Bounds on He₄H₂⁸⁺ (regular octahedron, R = 0.8 bohr) carried over from other molecules

Two electrons move in the continuum around fixed nuclei: He(1) and He(2) are the poles of a regular octahedron with every edge R, and He(3), H(1), He(4) and H(2) go round its equator, where R = 0.8. In atomic units Ĥ = h₁ + h₂ + 1/r₁₂, with h = −∇²/2 − 2/r_He(1) − 2/r_He(2) − 2/r_He(3) − 1/r_H(1) − 2/r_He(4) − 1/r_H(2). Energies omit the nuclear repulsion, 8·2/0.8 + 4·4/0.8 + 1/1.1314 + 2·4/1.1314 ≈ 47.955. The point group is D4h, with He(1) at (0, −0.57, 0) and H(1) at (0, 0, 0.57) and the others placed by symmetry. How well do certified results for other charges and sizes bound the energy E of its lowest singlet and triplet, with no new integral?

Bounds are rounded outwards (lower ones down, upper ones up), with L/κ and its weighted sum rounded down and the cost of missing charge up. Percentages come from the printed numbers.

Let another molecule have the certified lower bound L, and fit on some of these centres when enlarged κ times. Scaling gives κT − ΣZ/r + 1/r₁₂ ≥ L/κ with its charges Z, where T is the kinetic energy. Averaging over equivalent placings shares those charges out. From a library of solved molecules of comparable charge and size, a linear program picks some, with weights w that use no more repulsion than Ĥ has (Σw ≤ 1), and leave a share t = 1 − Σwκ ≥ 0 of T. If charges totalling z are missing once w is rounded down, they and tT are bounded like a hydrogenic atom, which costs z²/t for singlets and 5z²/(8t) for triplets. Then E is at least Σ wL/κ less that cost. Each row names a molecule, its charges and the centres that it is put on, and κ is the first two centres' distance here over that in the molecule (rounded up if irrational). The linear program is run with molecules of up to two, five and then six centres, and a run is left out if it closes under a tenth of the remaining gap to the direct upper bound below.

singlets of diatomics | L | κ | Z at He(1) | Z at H(1) | L/κ | w
Be₂⁶⁺ (4, 4) on He(1), He(2) | −20.757 | 1.131371/1.5 ≈ 0.75425 | 2 | 0 | −27.521 | 0.539
B₂⁸⁺ (5, 5) on He(1), He(2) | −32.327 | 1.131371/1.25 ≈ 0.9051 | 2.5 | 0 | −35.717 | 0.281
O₂¹⁴⁺ (8, 8) on He(1), He(2) | −91.269 | 1.131371/0.6 ≈ 1.88562 | 4 | 0 | −48.403 | 0.054
O₂¹⁴⁺ (8, 8) on H(1), H(2) | −91.269 | 1.131371/0.6 ≈ 1.88562 | 0 | 8 | −48.403 | 0.125
weighted sum |  | 0.99839983 | 1.9965 | 1 | −33.5345 | 0.999

With z = 4·0.0035 and t = 0.00160017, E ≥ −33.5345 − 0.1225 = −33.6570.

singlets of up to four centres | L | κ | Z at He(1) | Z at H(1) | L/κ | w
He₄⁶⁺ (2, 2, 2, 2) on He(1), He(3), He(2), He(4) | −18.626 | 0.8/0.8 = 1 | 2 | 0 | −18.626 | 0.5
Li₄¹⁰⁺ (3, 3, 3, 3) on He(1), He(3), He(2), He(4) | −32.230 | 0.8/0.8 = 1 | 3 | 0 | −32.230 | 1/6
Li₄¹⁰⁺ (3, 3, 3, 3) on He(1), H(1), He(2), H(2) | −32.230 | 0.8/0.8 = 1 | 1.5 | 3 | −32.230 | 1/3
weighted sum |  | 1 | 2 | 1 | −25.4280 | 1

No charge is missing, so E ≥ −25.4280. From above, the library's best singlet trial function for this shape, that of H₆⁴⁺ (1, 1, 1, 1, 1, 1) on He(1), He(2), He(3), H(1), He(4), H(2), with κ = 0.64, has T ≤ 2.302, 1/r₁₂ ≤ 0.876 and Σ1/r ≥ 1.996 at He(1)/He(2)/He(3)/H(1)/He(4)/H(2), so E ≤ 2.302/0.64² + (0.876 − 10·1.996)/0.64 ≤ −24.198.

triplets of diatomics | L | κ | Z at He(1) | Z at H(1) | L/κ | w
Li₂⁴⁺ (3, 3) on He(1), He(2) | −11.508 | 1.131371/2 ≈ 0.56569 | 1.5 | 0 | −20.344 | 0.249
Li₂⁴⁺ (3, 3) on H(1), H(2) | −11.508 | 1.131371/2 ≈ 0.56569 | 0 | 3 | −20.344 | 0.214
B₂⁸⁺ (5, 5) on H(1), H(2) | −34.001 | 1.131371/1 ≈ 1.13138 | 0 | 5 | −30.053 | 0.071
N₂¹²⁺ (7, 7) on He(1), He(2) | −65.329 | 1.131371/0.8 ≈ 1.41422 | 3.5 | 0 | −46.195 | 0.464
weighted sum |  | 0.99844053 | 1.9975 | 0.997 | −32.9876 | 0.998

With z = 4·0.0025 + 2·0.003 and t = 0.00155947, E ≥ −32.9876 − 0.1026 = −33.0902.

triplets of up to four centres | L | κ | Z at He(1) | Z at H(1) | L/κ | w
He₄⁶⁺ (2, 2, 2, 2) on He(1), H(1), He(2), H(2) | −16.094 | 0.8/0.8 = 1 | 1 | 2 | −16.094 | 0.5
Li₄¹⁰⁺ (3, 3, 3, 3) on He(1), He(3), He(2), He(4) | −29.341 | 0.8/0.8 = 1 | 3 | 0 | −29.341 | 0.5
weighted sum |  | 1 | 2 | 1 | −22.7175 | 1

No charge is missing, so E ≥ −22.7175.

triplets of up to six centres | L | κ | Z at He(1) | Z at H(1) | L/κ | w
Be₃¹⁰⁺ (4, 4, 4) on He(1), H(1), He(2) | −47.062 | 0.8/0.4 = 2 | 2 | 2 | −23.531 | 0.132
He₆¹⁰⁺ (2, 2, 2, 2, 2, 2) on He(1), He(2), He(3), H(1), He(4), H(2) | −19.671 | 1.131371/1.767767 ≈ 0.64 | 2 | 2 | −30.736 | 0.367
He₄⁶⁺ (2, 2, 2, 2) on He(1), He(3), He(2), He(4) | −16.094 | 0.8/0.8 = 1 | 2 | 0 | −16.094 | 0.5
weighted sum |  | 0.99888 | 1.998 | 0.998 | −22.4333 | 0.999

With z = 4·0.002 + 2·0.002 and t = 0.00112, E ≥ −22.4333 − 0.0804 = −22.5137. From above, the library's best triplet trial function for this shape, that of HeH₅⁵⁺ (2, 1, 1, 1, 1, 1) on He(1), He(2), He(3), H(1), He(4), H(2), with κ = 0.8, has T ≤ 5.104, 1/r₁₂ ≤ 0.786 and Σ1/r ≥ 3.183 at He(1), 2.344 at He(2) and 2.134 at He(3)/H(1)/He(4)/H(2), so E ≤ 5.104/0.8² + (0.786 − 2·3.183 − 2·2.344 − 6·2.134)/0.8 ≤ −20.865.

Solving this system directly shows the losses. In brackets is each bound's distance from the direct upper bound, relative to the ionization energy (the ion's ground energy, from a separate trial function, less this level's upper bound: −12.988 + 24.442 = 11.454 for ¹A₁g, −12.988 + 21.293 = 8.305 for ³Eu):

spin | direct enclosure | direct, without electron repulsion | carried lower bounds | carried upper bound
singlet | [−24.4423761, −24.4422809] | −25.980 (13%) | −33.6570 (80%), −25.4280 (8.6%) | −24.198 (2.1%)
triplet | [−21.293450, −21.293332] | −22.335 (13%) | −33.0902 (142%), −22.7175 (17%), −22.5137 (15%) | −20.865 (5.2%)

The carried bounds alone put the triplet at least 1.6843 above the singlet.